Three proposed lower bounds for Xe²³⁺

In atomic units and in the continuum, 31 electrons around a fixed charge 54 have H = Σ (pᵢ²/2 − 54/rᵢ) + Σ 1/rᵢⱼ, with 465 pairs. E is the lowest energy.
Test these claims.
(a) 1/rᵢⱼ ≥ 1/(rᵢ + rⱼ) ≥ (1/rᵢ + 1/rⱼ)/4 reduces the nuclear charge by 30/4, and filling shells gives E ≥ −46.5²·(2 + 8/4 + 18/9 + 3/16)/2.
(b) The shells up to n hold about 2n³/3 electrons and each full one binds by 54², so E ≥ −54²·46.5^(1/3).
(c) The shells hold 2, 8, 18, 3. Drop the repulsion within each shell, and let the lower shells screen the nucleus: E ≥ −2·54²/2 − 8·52²/8 − 18·44²/18 − 3·26²/32.

Final and intermediate bounds are rounded outwards (lower ones down, upper ones up) unless marked otherwise. Gaps come from the printed bounds.

1. A trial state. For this bound, take the filling 1s² 2p⁶ 2s² 3d¹⁰ 3s² 3p⁶ 4f³, which needn't be the atom's own. Average over determinants and drop exchange. By Newton's theorem each pair repels by at most ⟨1/r⟩ of its later member, so each subshell sees a point charge Z* and can be hydrogenic. Within a nodeless one there is a further factor 1 − C(4n, 2n)/16ⁿ, at most 5/8 for 1s, 0.73 for 2p, 0.78 for 3d and 0.81 for 4f. Some combination of hydrogenic 2p and 3p is orthogonal to the 2p already chosen, and serves as 3p with energy at most −Z*²/18; likewise for 2s and 3s.
1s²: Z* = 54 − 5/16 = 53.6875, energy −2·53.6875²/2 ≤ −2882
2p⁶: Z* = 54 − 2 − 2.5·0.73 = 50.175, energy −6·50.175²/8 ≤ −1888
2s²: Z* = 54 − 8 − 0.5 = 45.5, energy −2·45.5²/8 ≤ −517
3d¹⁰: Z* = 54 − 10 − 4.5·0.78 = 40.49, energy −10·40.49²/18 ≤ −910
3s²: Z* = 54 − 20 − 0.5 = 33.5, energy −2·33.5²/18 ≤ −124
3p⁶: Z* = 54 − 22 − 2.5 = 29.5, energy −6·29.5²/18 ≤ −290
4f³: Z* = 54 − 28 − 0.81 = 25.19, energy −3·25.19²/32 ≤ −59
The sum gives E ≤ −6670.

2. A bound that holds. Without repulsion the levels −1458/n² fill as 2, 8, 18, 3, so E ≥ −1458·(2 + 8/4 + 18/9 + 3/16) = −72171/8 ≥ −9022.

3. The claims.
(a) comes to about −6689, which the bounds here don't decide, though a numerical estimate of E, −6993 (uncertified), is below it. The argument fails. The second inequality is reversed: at the radii 1/54 and 16/54 its sides are 3.18 and 14.3.
(b) comes to −10486 (rounded down), and is sound. The shells up to n hold n(n + 1)(2n + 1)/3, which is more, so the estimate errs on the safe side: exact filling gives −1458·(2 + 8/4 + 18/9 + 3/16) ≥ −9022.
(c) comes to about −7619, which the bounds here don't decide. The argument fails. A point charge at the nucleus can repel more than the electron that it stands for: 1/r₁₂ ≥ 1/r₂ fails whenever electron 1 is on the far side.

Result: −9022 ≤ E ≤ −6670. Relative to the trial state's total binding, 6670, the gaps are 35.3% (no repulsion) and 57.2% (claim (b)).